Counting the levels of NBe¹⁰⁺ under −50/9 at R = 1.2

An electron in ℝ³ has H = −½Δ − 7/r_A − 4/r_B in atomic units, with A and B fixed 1.2 apart. How many states, not counting spin, lie below E = −50/9?

Intervals for energies are rounded outwards (lower ends down, upper ends up). The percentage comes from the printed numbers.

The united atom, of charge 11, has n < 33/10 there, or 1 + 4 + 9 = 14 states. The classical phase space holds 9.78. None of this is a proof.

With ξ = (r_A+r_B)/1.2, η = (r_B−r_A)/1.2 and axial angular momentum ±m, 2r_Ar_B(H + 50/9) splits into
X = −∂(ξ²−1)∂ + m²/(ξ²−1) + 4(ξ²−1) − 13.2ξ and Y = −∂(1−η²)∂ + m²/(1−η²) + 4(1−η²) − 3.6η.
Its positive prefactor keeps the number of negative directions, so each pair of eigenvalues with αᵢ + βⱼ < 0 is one level under −50/9, whose united-atom name has l = j+m and n = i+l+1. On Laguerre and Legendre series X and Y are diagonal plus squares. Dropping all squares gives αᵢ ≥ 4(2i+m+1) − m²/4 − 20.79 and βⱼ ≥ l(l+1) − 3.6. Keeping the squares among the first N and L coefficients raises these floors, and setting the other coefficients to zero gives ceilings. That brackets the number of levels at each m:
N | L | m=0 | m=1 | m≥2 | states | time
0 | 0 | 0–11 | 0–5 | 0–2 | 0–25 | 1 ms
2 | 3 | 5–8 | 2–3 | 0 | 9–14 | 4 ms
3 | 5 | 5 | 2 | 0 | 9 | 5 ms

Here are the eigenvalues, each certified to a unit in its last place, and the last β with which each α has a negative sum. All of them grow with m, so the first empty m ends the list.
m = 0: α = −12.4, −5.9, 3.9, …; β = 0.3, 5.0, 8.2, 14.1, …. −12.4 pairs up to 8.2 (1sσ to 3dσ); −5.9 pairs up to 5.0 (2sσ, 3pσ).
m = 1: α = −10.5, −1.9, …; β = 4.3, 8.6, 14.3, …. −10.5 pairs up to 8.6 (2pπ, 3dπ).
m = 2: α = −8.3, …; β = 9.0, …. No sum is negative.
That makes exactly 5 + 2×(2) = 9 states.

Compared with the united atom, 3sσ, 3pπ and 3dδ have risen above −50/9. The last level in is 3pσ, in [−5.95, −5.94], and the first out is 3dδ, in [−5.32, −5.31]. Phase space was 8.7% too high.

At R = 2.4, X's last terms become 16(ξ²−1) − 26.4ξ, and Y's 16(1−η²) − 7.2η.
m = 0: α = −21.09, −7.29, 10.45, …; β = 0.70, 12.74, 14.23, 21.30, …. −21.09 pairs up to 14.23 (1sσ to 3dσ); −7.29 pairs up to 0.70 (2sσ).
m = 1: α = −15.4, 0.7, …; β = 8.6, 17.4, …. −15.4 pairs up to 8.6 (2pπ).
m = 2: α = −9.4, …; β = 16.5, …. No sum is negative.
That makes exactly 4 + 2×(1) = 6 states. From R = 1.2, the list loses 3dπ and 3pσ.

At R = 4.8, X's last terms become 64(ξ²−1) − 52.8ξ, and Y's 64(1−η²) − 14.4η.
m = 0: α = −39.3, −9.7, 23.9, …; β = 1.5, 28.4, 31.1, 53.1, …. −39.3 pairs up to 31.1 (1sσ to 3dσ); −9.7 pairs up to 1.5 (2sσ).
m = 1: α = −25.6, 6.1, …; β = 17.4, 42.1, …. −25.6 pairs up to 17.4 (2pπ).
m = 2: α = −11.8, …; β = 33.3, …. No sum is negative.
That makes exactly 4 + 2×(1) = 6 states. From R = 1.2, the list loses 3dπ and 3pσ.